Certified correlations of the spin-(1, ½) XX asymmetric sawtooth chain with single-ion anisotropy

Each cell n ∈ ℤ has spins aₙ and bₙ of lengths 1 and ½ (ħ = 1), and

H = Σₙ [aˣₙbˣₙ + aʸₙbʸₙ + 1.5 (bˣₙaˣₙ₊₁ + bʸₙaʸₙ₊₁) + 0.5 (aˣₙaˣₙ₊₁ + aʸₙaʸₙ₊₁) − 0.25 (aᶻₙ)²].

Bound the mean of O = aᶻₙbᶻₙ, averaged over n, in every ground state, and then other correlations.

Bounds, including those on probabilities, are rounded outwards (lower ones down, upper ones up). Widths and probabilities come from the printed bounds.

The spectrum of O runs from −0.5 to 0.5. A matrix-product state of bond dimension χ = 48 has energy at most U = −1.3474 per cell. A ground state of H is a trial state for H + tΣₙO, so if that operator's energy is at least L(t), then t⟨O⟩ ≥ L(t) − U.

For t = 0.25, that operator is the sum of the translates of

K = 0.5 (aˣ₁bˣ₁ + aʸ₁bʸ₁) + 0.5 (aˣ₂bˣ₂ + aʸ₂bʸ₂) + 0.985 (bˣ₁aˣ₂ + bʸ₁aʸ₂) + 0.515 (bˣ₂aˣ₃ + bʸ₂aʸ₃) + 0.235 (aˣ₁aˣ₂ + aʸ₁aʸ₂) + 0.265 (aˣ₂aˣ₃ + aʸ₂aʸ₃) − 0.025 (aᶻ₁)² − 0.19 (aᶻ₂)² − 0.035 (aᶻ₃)² + 0.11 aᶻ₁bᶻ₁ + 0.14 aᶻ₂bᶻ₂.

The lowest sectors of K begin at −1.366 for total Sᶻ = 0, −1.367 for ±1 and −1.313 for ±2. So ⟨O⟩ ≥ (−1.367 + 1.3474)/0.25 ≥ −0.079.

For t = −0.5, take

K = 0.56 (aˣ₁bˣ₁ + aʸ₁bʸ₁) + 0.44 (aˣ₂bˣ₂ + aʸ₂bʸ₂) + 1.05 (bˣ₁aˣ₂ + bʸ₁aʸ₂) + 0.45 (bˣ₂aˣ₃ + bʸ₂aʸ₃) + 0.26 (aˣ₁aˣ₂ + aʸ₁aʸ₂) + 0.24 (aˣ₂aˣ₃ + aʸ₂aʸ₃) − 0.03 (aᶻ₁)² − 0.19 (aᶻ₂)² − 0.03 (aᶻ₃)² − 0.28 aᶻ₁bᶻ₁ − 0.22 aᶻ₂bᶻ₂.

The lowest sectors of K begin at −1.3993 for total Sᶻ = 0, −1.3985 for ±1 and −1.243 for ±2. So ⟨O⟩ ≤ (−1.400 + 1.3474)/(−0.5) ≤ 0.106.

Averaged over translations, any state's density matrix on the consecutive sites a₁, b₁, a₂, b₂, a₃, b₃, a₄ (written a₁…a₄) has equal marginals on its first and last five spins. Minimizing the energy over all such matrices, at round values of t picked with hindsight from the optimization below, gives:

t | L(t) | ⟨O⟩
−1 | −1.446 | ≤ 0.099
−0.5 | −1.388 | ≤ 0.082
−0.2 | −1.3669 | ≤ 0.098
0.2 | −1.3550 | ≥ −0.038
0.5 | −1.361 | ≥ −0.028
1 | −1.452 | ≥ −0.105

With t optimized for each side, and shown rounded, the interval closes as follows. Each row rests on separate certificates, which are not printed. Widths are fractions of the operator's spectral range.

best cluster tried of each length, by L(0) | L(0) | best t (lower, upper) | ⟨O⟩ | width | time
a₁b₁a₂ | −1.436 | 0.93, −1.0 | −0.183 to 0.194 | 38% | 0.05 s
a₁…b₂ | −1.436 | 0.93, −1.0 | −0.183 to 0.194 | 38% | 0.08 s
a₁…a₃ | −1.366 | 0.342, −0.56 | −0.051 to 0.097 | 15% | 0.2 s
b₁…a₄ | −1.361 | 0.36, −0.47 | −0.038 to 0.082 | 12% | 0.3 s
a₁…a₄ | −1.359 | 0.41, −0.45 | −0.022 to 0.080 | 10% | 2 s

Without any U, a₁…a₄ allows −0.5 to 0.5; with U = −0.9 (χ = 1), −0.421 to 0.378; with U = −1.304 (χ = 2), −0.113 to 0.142; with U = −1.3425 (χ = 4), −0.033 to 0.090.

The same method bounds other means. The last two columns, from the density matrix that gives L(0) and from the trial state, are uncertified.

operator | spectral range | proved on a₁…a₄ | width | at L(0) | trial state
aˣₙbˣₙ + aʸₙbʸₙ | 1.414 | −0.040 to 0.174 | 15% | 0.073 | 0.054
bˣₙaˣₙ₊₁ + bʸₙaʸₙ₊₁ | 1.414 | −0.694 to −0.606 | 6.2% | −0.663 | −0.666
aˣₙaˣₙ₊₁ + aʸₙaʸₙ₊₁ | 2.828 | −0.689 to −0.417 | 9.6% | −0.562 | −0.498
(aᶻₙ)² | 1 | 0.561 to 0.678 | 12% | 0.621 | 0.616
aᶻₙbᶻₙ | 1 | −0.022 to 0.080 | 10% | 0.030 | 0.025
bᶻₙaᶻₙ₊₁ | 1 | −0.326 to −0.251 | 7.5% | −0.293 | −0.291
aᶻₙaᶻₙ₊₁ | 2 | −0.275 to −0.090 | 9.3% | −0.181 | −0.146
bᶻₙbᶻₙ₊₁ | 0.5 | −0.022 to 0.039 | 12% | 0.008 | 0.007
bˣₙbˣₙ₊₁ + bʸₙbʸₙ₊₁ | 1 | −0.045 to 0.086 | 13% | 0.020 | 0.018

These averages over n have consequences. The spins bₙ and aₙ₊₁ are entangled for at least some n, as −0.606 < −0.5, the limit for separable states. The spin aₙ has z component 0 with mean probability 32.2 to 43.9%. The signs of ⟨aˣₙbˣₙ + aʸₙbʸₙ⟩, ⟨aᶻₙbᶻₙ⟩, ⟨bᶻₙbᶻₙ₊₁⟩ and ⟨bˣₙbˣₙ₊₁ + bʸₙbʸₙ₊₁⟩ stay open.